Lehmann's bounds on two ¹A₁g levels of He₆¹⁰⁺ (regular hexagon, R = 1.25 bohr)

Two electrons move in the continuum around fixed nuclei: He(1), He(2), He(3), He(4), He(5) and He(6) go round a regular hexagon of side R, where R = 1.25. In atomic units Ĥ = h₁ + h₂ + 1/r₁₂, with h = −∇²/2 − 2/r_He(1) − 2/r_He(2) − 2/r_He(3) − 2/r_He(4) − 2/r_He(5) − 2/r_He(6). Energies omit the nuclear repulsion, 6·4/1.25 + 6·4/2.165 + 3·4/2.5 ≈ 35.085. The point group is D6h, with He(1) at (1.25, 0, 0) and the others placed by symmetry. In the sector ¹A₁g (totally symmetric), the levels are E₀ ≤ E₁ ≤ …, with each multiplet counted once. Enclose the lowest few together.

Energy bounds are rounded outwards (lower ones and ρ down, upper ones up), and certified gaps are rounded up. The height above E₀ and its percentage come from the printed bounds.

The states of h below −4.3 are counted by the eigenvalues above 1 of its Birman–Schwinger kernel. Expanding that in 1710 Sturmians, with a bound on the rest, shows that eigenvalue number 15 is at most 0.945, so there are only 14: 3×a₁g + 2×e₁u + e₂g + a₂u + b₁u + e₁g + b₂u. Gaussian orbitals |i⟩ approximate those. Bounds on their residuals prove h ≥ Σ eᵢ|i⟩⟨i| − 4.3(1 − P), where P projects on all 14. These are the main ones used below, with their radius about the centre of charge and their e:

orbital | √⟨r²⟩ | e
1a₁g | 1.16 | −8.855
1e₁u | 1.30 | −8.101
1e₂g | 1.42 | −6.918
1a₂u | 1.37 | −5.965
2a₁g | 1.4 | −5.854
3a₁g | 1.9 | −4.661
2e₁u | 2.0 | −4.485

Without repulsion a configuration has its bare energy, the sum of its e. A state with an electron outside P is only known to lie above −8.855 − 4.3 = −13.155, a ceiling on every bound from these orbitals. Bazley's projection restores part of the repulsion: by Cauchy–Schwarz, 1/r₁₂ is at least the operator that is (Q r₁₂ Q)⁻¹ on a set Q of configurations and 0 elsewhere, so that replacement lowers every level.

Alone in Q, a configuration is lifted by 1/⟨r₁₂⟩, which is less than its true ⟨1/r₁₂⟩, while the others stay at their bare energies. The lowest few are:

sector | configuration | bare | ⟨r₁₂⟩ | bare + 1/⟨r₁₂⟩ | ⟨1/r₁₂⟩
¹A₁g | (1a₁g)² | −8.855 − 8.855 = −17.710 | 1.510 | −17.05 | 0.856
¹A₁g | (1e₁u)² | −8.101 − 8.101 = −16.202 | 1.631 | −15.59 | 0.936
¹A₁g | 1a₁g 2a₁g | −8.855 − 5.854 = −14.709 | 1.585 | −14.08 | 0.896
¹A₁g | (1e₂g)² | −6.918 − 6.918 = −13.836 | 1.827 | −13.29 | 0.835
¹A₁g | 1a₁g 3a₁g | −8.855 − 4.661 = −13.516 | 2.059 | −13.03 | 0.596
¹A₁g | 1e₁u 2e₁u | −8.101 − 4.485 = −12.586 | 2.132 | −12.12 | 0.720
¹A₁g | (1a₂u)² | −5.965 − 5.965 = −11.930 | 1.798 | −11.37 | 0.714

That projection supplies a ρ ≤ Eₙ. Take the lowest n Ritz functions ψ of K correlated Gaussians, with upper bounds λ and residuals r = (Ĥ − λ)ψ. If their matrix of (Ĥ − x)(Ĥ − ρ) has k negative eigenvalues, then at least k levels lie between x and ρ, so Eₙ₋ₖ > x. That is Lehmann's bound. Even with half its kinetic energy, h is certified to stay above −12.6. So with T the electrons' kinetic energy and any s > 0, Ĥ + c ≥ (T + s)/2 for c = 25.2 + s/2. Dividing the product by Ĥ + c gives a weighted bound, in which (ρ + c)μ takes the place of ‖r‖² when x is near λ, for a certified μ ≥ 2⟨r|(T + s)⁻¹|r⟩. For comparison, "one by one" estimates the gap from applying that to single functions from the top down, each taking as its ρ the better of the result for the level above and Bazley's bound on it.

¹A₁g has 3·4/2 (a₁g⊗a₁g) + 2·3/2 (e₁u⊗e₁u) + 1·2/2 (e₂g⊗e₂g) + 1·2/2 (a₂u⊗a₂u) + 1·2/2 (b₁u⊗b₁u) + 1·2/2 (e₁g⊗e₁g) + 1·2/2 (b₂u⊗b₂u) = 14 configurations. With Q made from the lowest orbitals:

orbitals | size of Q | E₀ ≥ | E₁ ≥ | E₂ ≥
1 | 1 | −17.048 | −16.202 | −14.709
3 | 2 | −17.007 | −15.483 | −14.709
5 | 3 | −17.001 | −15.429 | −14.709
6 | 4 | −16.999 | −15.428 | −14.709
8 | 7 | −16.980 | −15.406 | −14.009
14 | 14 | −16.972 | −15.385 | −13.989

Take n = 2, ρ = −13.989, s = 5 and c = 27.7. In brackets is each Ritz value's gap to its weighted lower bound, with both rounded outwards:

K | λ₀ | λ₁ | seconds
4 | −16.860 (0.653) | −15.188 (1.751) | 0.2
8 | −16.919 (0.223) | −15.266 (0.657) | 0.6
16 | −16.936 (0.074) | −15.292 (0.180) | 1.5
32 | −16.9432 (0.0101) | −15.298 (0.035) | 5.8
64 | −16.9440 (0.0013) | −15.3001 (0.0041) | 21
128 | −16.94416 (0.00015) | −15.30025 (0.00052) | 87

At K = 128, the certified gaps compare with the estimates from the matrix's diagonal alone:

level | ‖r‖²/(ρ − λ) | unweighted gap | μ(ρ + c)/(ρ − λ) | weighted gap | one by one
E₀ | 0.259/2.95516 ≈ 0.088 | 0.089 | 3.10×10⁻⁵·13.711/2.95516 ≈ 0.00014 | 0.00015 | 0.00023
E₁ | 0.331/1.31125 ≈ 0.25 | 0.26 | 4.86×10⁻⁵·13.711/1.31125 ≈ 0.00051 | 0.00052 | 0.00051

level | leading configurations (uncertified) | best enclosure | height above E₀
E₀ | (1a₁g)² 95% | [−16.94431, −16.94416] | —
E₁ | (1e₁u)² 92% | [−15.30077, −15.30025] | [1.64339, 1.64406] (±0.020%)